Replacing the long-range repulsion in a 12-dot piece of the triangular lattice by a short-range lower bound

The dots, with one orbital each, lie on a triangular grid:

   1   2       3
 4   5   6   7   8
           9  10
        11  12

The 20 nearest-neighbour bonds are 1–2, 4–5–6–7–8, 9–10, 11–12, 1–4, 1–5, 2–5, 2–6, 3–7, 3–8, 6–9, 7–9, 7–10, 8–10, 9–11, 9–12 and 10–12. The Hamiltonian is H = −t Σ hᵢⱼ + U Σ nᵢ↑nᵢ↓ + Σ Vᵢⱼnᵢnⱼ, where hᵢⱼ = Σσ (c†ᵢσ cⱼσ + h.c.) hops along a bond. Here t = 1 and U = 20, so energies are in units of t. The last sum has each pair of dots once. At r spacings apart, Vᵢⱼ is 8/r rounded to 0.01.

E₀ is the lowest energy of this finite extended Hubbard model with four electrons. How much of the repulsion can a short-range model keep, while staying below it as an operator?

Bounds are rounded outwards (lower ones down, upper ones up), and the uniform repulsion W is rounded down. Errors come from the printed numbers.

Up to one-body terms the repulsion is ½Σᵢⱼ Vᵢⱼnᵢnⱼ, with Vᵢᵢ = U. Some of its rows are:
dot 1: 20.00, 8.00, 2.67, 8.00, 8.00, 4.62, 3.02, 2.22, 3.02, 2.31, 2.67, 2.22
dot 2: 8.00, 20.00, 4.00, 4.62, 8.00, 8.00, 4.62, 3.02, 4.00, 3.02, 3.02, 2.67
dot 3: 2.67, 4.00, 20.00, 2.22, 3.02, 4.62, 8.00, 8.00, 4.00, 4.62, 2.67, 3.02
dot 4: 8.00, 4.62, 2.22, 20.00, 8.00, 4.00, 2.67, 2.00, 3.02, 2.22, 3.02, 2.31
dot 5: 8.00, 8.00, 3.02, 8.00, 20.00, 8.00, 4.00, 2.67, 4.62, 3.02, 4.00, 3.02
dot 6: 4.62, 8.00, 4.62, 4.00, 8.00, 20.00, 8.00, 4.00, 8.00, 4.62, 4.62, 4.00

Put xᵢ = nᵢ − ρᵢ, with ρ = (0.32, 0.53, 0.35, 0.75, 0.23, 0.16, 0.12, 0.48, 0.12, 0.13, 0.3, 0.51) rounded from the density of H's numerical ground state, so that Σxᵢ = 0; all eigenvalues below are on such neutral vectors. If V − W is positive semidefinite on them, dropping ½x·(V − W)x can only lower the energy. This is Onsager's argument, and it leaves the repulsion W and a one-body potential. The simpler model's ground state, tried in the full H, also gives an upper bound. A uniform on-site W can be as large as V's least eigenvalue, 8.919, whose charge pattern is (0.19, −0.25, 0.18, −0.003, −0.25, 0.54, −0.34, −0.17, −0.34, 0.44, 0.18, −0.17). With W = 8.91, the dropped term's mean in H's numerical ground state is spread over V's eigenvectors as follows.

eigenvalue v | ⟨x²⟩ along it | ½(v − 8.91)⟨x²⟩
8.919 | 0.2067 | 0.001
9.675 | 0.1645 | 0.063
9.733 | 0.2905 | 0.120
10.243 | 0.3796 | 0.253
11.563 | 0.3896 | 0.517
12.018 | 0.2290 | 0.356
14.267 | 0.2165 | 0.580
14.886 | 0.1935 | 0.578
18.563 | 0.1255 | 0.606
24.134 | 0.0451 | 0.343
32.903 | 0.0213 | 0.256

A small semidefinite program then chooses, for each of two ranges, a W that is positive semidefinite on neutral vectors and makes that mean nearly least, and V − W ⪰ 0 is checked exactly after rounding. The table has each entry where some W isn't 0.

dot or pair | V | W on-site | W up to one bond
1 | 20.00 | 9.80 | 15.35
2 | 20.00 | 9.50 | 12.92
3 | 20.00 | 10.95 | 15.84
4 | 20.00 | 10.78 | 15.86
5 | 20.00 | 10.09 | 14.89
6 | 20.00 | 8.45 | 13.06
7 | 20.00 | 9.09 | 12.56
8 | 20.00 | 11.31 | 14.26
9 | 20.00 | 9.17 | 13.00
10 | 20.00 | 3.36 | 13.27
11 | 20.00 | 10.81 | 13.93
12 | 20.00 | 11.53 | 15.56
1–2 | 8.00 | 0 | 2.61
1–4 | 8.00 | 0 | 3.80
1–5 | 8.00 | 0 | 3.70
2–5 | 8.00 | 0 | 2.64
2–6 | 8.00 | 0 | 1.64
3–7 | 8.00 | 0 | 2.56
3–8 | 8.00 | 0 | 3.63
4–5 | 8.00 | 0 | 3.92
5–6 | 8.00 | 0 | 2.57
6–7 | 8.00 | 0 | 2.22
6–9 | 8.00 | 0 | 2.22
7–8 | 8.00 | 0 | 1.86
7–9 | 8.00 | 0 | 2.12
7–10 | 8.00 | 0 | 1.58
8–10 | 8.00 | 0 | 2.14
9–10 | 8.00 | 0 | 2.16
9–11 | 8.00 | 0 | 2.00
9–12 | 8.00 | 0 | 2.71
10–12 | 8.00 | 0 | 2.90
11–12 | 8.00 | 0 | 3.38

Each interacting model's energy is certified by Cholesky factorization in every spin sector, in about 2.1 s. The best determinant found, which breaks spin symmetry with |n↑ − n↓| up to 0.87, gives 13.574, which is 0.501 above the last row's upper bound. Errors are measured from that bound, as shares of this correlation energy.

W | largest eigenvalue of V − W | dropped term's mean in H's state | Σ⟨nᵢ↑nᵢ↓⟩ in the simpler model | E₀ ≥ | E₀ ≤ | lower bound's error
none (Hartree) | 32.90 | 13.748 | 0.64 | −11.293 | 32.388 | 4863%
uniform on-site | 23.99 | 3.673 | 0.10 | 6.372 | 24.914 | 1338%
on-site | 23.74 | 2.463 | 0.18 | 7.059 | 27.622 | 1200%
up to one bond | 10.56 | 0.654 | 0.03 | 12.013 | 14.167 | 212%
all of V | 0.00 | 0.000 | 0.02 | 13.072 | 13.073 | –

A lower bound loses the dropped mean plus whatever the simpler model gains by relaxing: in the row “on-site”, 2.463 + 3.551 = 6.014. Cutting V off in the fluctuations x, while keeping the one-body potential, isn't safe. Taking U alone or U and the bonds' Vᵢⱼ as W leaves least eigenvalues of −11.08 and −11.51 in V − W, and gives energies of about 20.260 and 12.773, the first of which is above E₀.